Consistent marginals for the Kitaev ladder in a field

Each cell n ∈ ℤ has two spins ½, with Pauli matrices (Xₙ, Yₙ, Zₙ) and (X′ₙ, Y′ₙ, Z′ₙ), and

H = Σₙ [−X′ₙXₙ₊₁ − YₙY′ₙ₊₁ + 0.5 ZₙZ′ₙ − 1.5 (Zₙ + Z′ₙ)].

Bound the ground-state energy per cell, e, by requiring a cluster's density matrix to look translation invariant.

Gaps and percentages come from the printed, rounded numbers, unless stated otherwise.

On the consecutive sites 1, 1′, 2, 2′, 3 (written 1…3), sharing each term equally among its copies gives

K = −(1/2) (X′₁X₂ + X′₂X₃ + Z₁ + Z₂ + Z₃) − Y₁Y′₂ + (1/4) (Z₁Z′₁ + Z₂Z′₂) − (3/4) (Z′₁ + Z′₂),

whose translates add up to H. The sectors of K begin at −3.2092 for even parity of the number of steps down from all spins up and −2.962 for odd. So e ≥ −3.210 (bounds are verified and rounded outwards). Averaged over translations, the true state has the same reduced density matrix (marginal) on sites 1, 1′, 2 and on 2, 2′, 3, and minimizing ⟨K⟩ under that condition raises the bound to −3.048. To see what matters, each row below requires one more operator to have the same mean on all its copies in the cluster. Each was picked for its gain and simplicity, from up to 13 tried at that step.

operator | copies' means in the previous optimal density matrix | e ≥ | part of the full gain so far | lost if only this row is dropped (from unrounded values)
Zₙ | 0.65, 0.87, 0.95 | −3.144 | 41% | 7%
Z′ₙ | 0.83, 0.67 | −3.078 | 81% | 52%
X′ₙXₙ₊₁ | 0.55, 0.35 | −3.049 | 99% | 18%

The multipliers of these conditions add terms that cancel between translates. Rounded, they give the certificate

K′ = −X′₂X₃ − Y₁Y′₂ + 0.25 Z₁Z′₁ + 0.25 Z₂Z′₂ − 0.755 Z₁ − 0.205 Z₂ − 0.54 Z₃ − 0.225 Z′₁ − 1.275 Z′₂.

The sectors of K′ begin at −3.049 for even parity and −3.046 for odd. So e ≥ −3.049. The full −3.048 uses all the conditions, in a separate certificate.

On sites 1…3′, equal shares give −3.093, and equal marginals on 1…2′ and on 2…3′ give −2.938.

operator | copies' means in the previous optimal density matrix | e ≥ | part of the full gain so far | lost if only this row is dropped (from unrounded values)
ZₙZ′ₙ | 0.73, 0.49, 0.73 | −2.960 | 86% | 0.6%
ZₙX′ₙXₙ₊₁ | 0.368, 0.310 | −2.960 | 86% | under 0.1%
Z′ₙ | 0.91, 0.78, 0.89 | −2.958 | 87% | 13%
Zₙ | 0.867, 0.806, 0.868 | −2.938 | 100% | 13%

Rounded, the multipliers of these conditions give

K″ = −0.5 X′₁X₂ − 0.5 X′₂X₃ − 0.5 Y₁Y′₂ − 0.5 Y₂Y′₃ + 0.5 Z₂Z′₂ − 1.5 Z₂ − 1.5 Z′₂.

The multiplier of ZₙX′ₙXₙ₊₁ rounds to zero. The sectors of K″ begin at −2.9381 for even parity and −2.9381 for odd. The lowest is a root of 8λ³ − 4λ² − 90λ − 27. So e ≥ −2.939. The last row's −2.938 uses the multipliers before rounding, in a separate certificate.

Matrix-product states of bond dimension χ give e ≤ −2.731 (χ = 2), −2.920 (χ = 4) and −2.921 (χ = 8 to 32). The best product state found has −2.500, so the correlation energy is about 0.421. The table's three lower bounds impose no condition, equal means for the terms of H, and equal marginals. The gap from the third to −2.921 is given relative to the correlation energy.

best cluster tried of each length | states | no condition | terms of H | marginals | gap | time
1…2′ | 16 | −3.299 | −3.299 | −3.299 | 90% | 0.3 s
1…3 | 32 | −3.210 | −3.049 | −3.048 | 30% | 0.02 s
1…3′ | 64 | −3.093 | −2.939 | −2.938 | 4.0% | 0.04 s
1…4 | 128 | −3.077 | −2.938 | −2.938 | 4.0% | 0.1 s
1…4′ | 256 | −3.037 | −2.938 | −2.938 | 4.0% | 0.7 s

Hence −2.938 ≤ e ≤ −2.921. The lower bound comes from the marginals on sites 1…4′, by a separate certificate that is not printed. On sites 1…4′, operators outside H add nothing to the digits of −2.938.

uncertified mean | optimum on 5 spins | on 8 | trial state
X′ₙXₙ₊₁ | 0.468 | 0.390 | 0.367
YₙY′ₙ₊₁ | 0.467 | 0.390 | 0.367
ZₙZ′ₙ | 0.644 | 0.684 | 0.710
Zₙ | 0.874 | 0.833 | 0.847
Z′ₙ | 0.749 | 0.833 | 0.847

The optimum has entropy 0.34 bits on sites 1…3 but 0.68 on 1, 1′, 2, a drop that no translation-invariant state can have. On 1…4′ the drop is 0.83 bits.

With coefficient g on O = Zₙ + Z′ₙ, equal marginals within sites 1…4 and freshly optimized trial states with χ ≤ 16 give:

g | e ≥ | e ≤ | product state | gap | ⟨O⟩ at the optimum | in the trial state
−0.375 | −1.583 | −1.470 | −1.094 | 30% | 0.514 | 0.615
−0.75 | −1.880 | −1.813 | −1.375 | 15% | 1.049 | 1.165
−1.5 | −2.938 | −2.921 | −2.500 | 4.0% | 1.666 | 1.695
−2.25 | −4.2728 | −4.2682 | −4.0000 | 1.7% | 1.859 | 1.865
−3 | −5.6956 | −5.6937 | −5.5000 | 0.98% | 1.925 | 1.927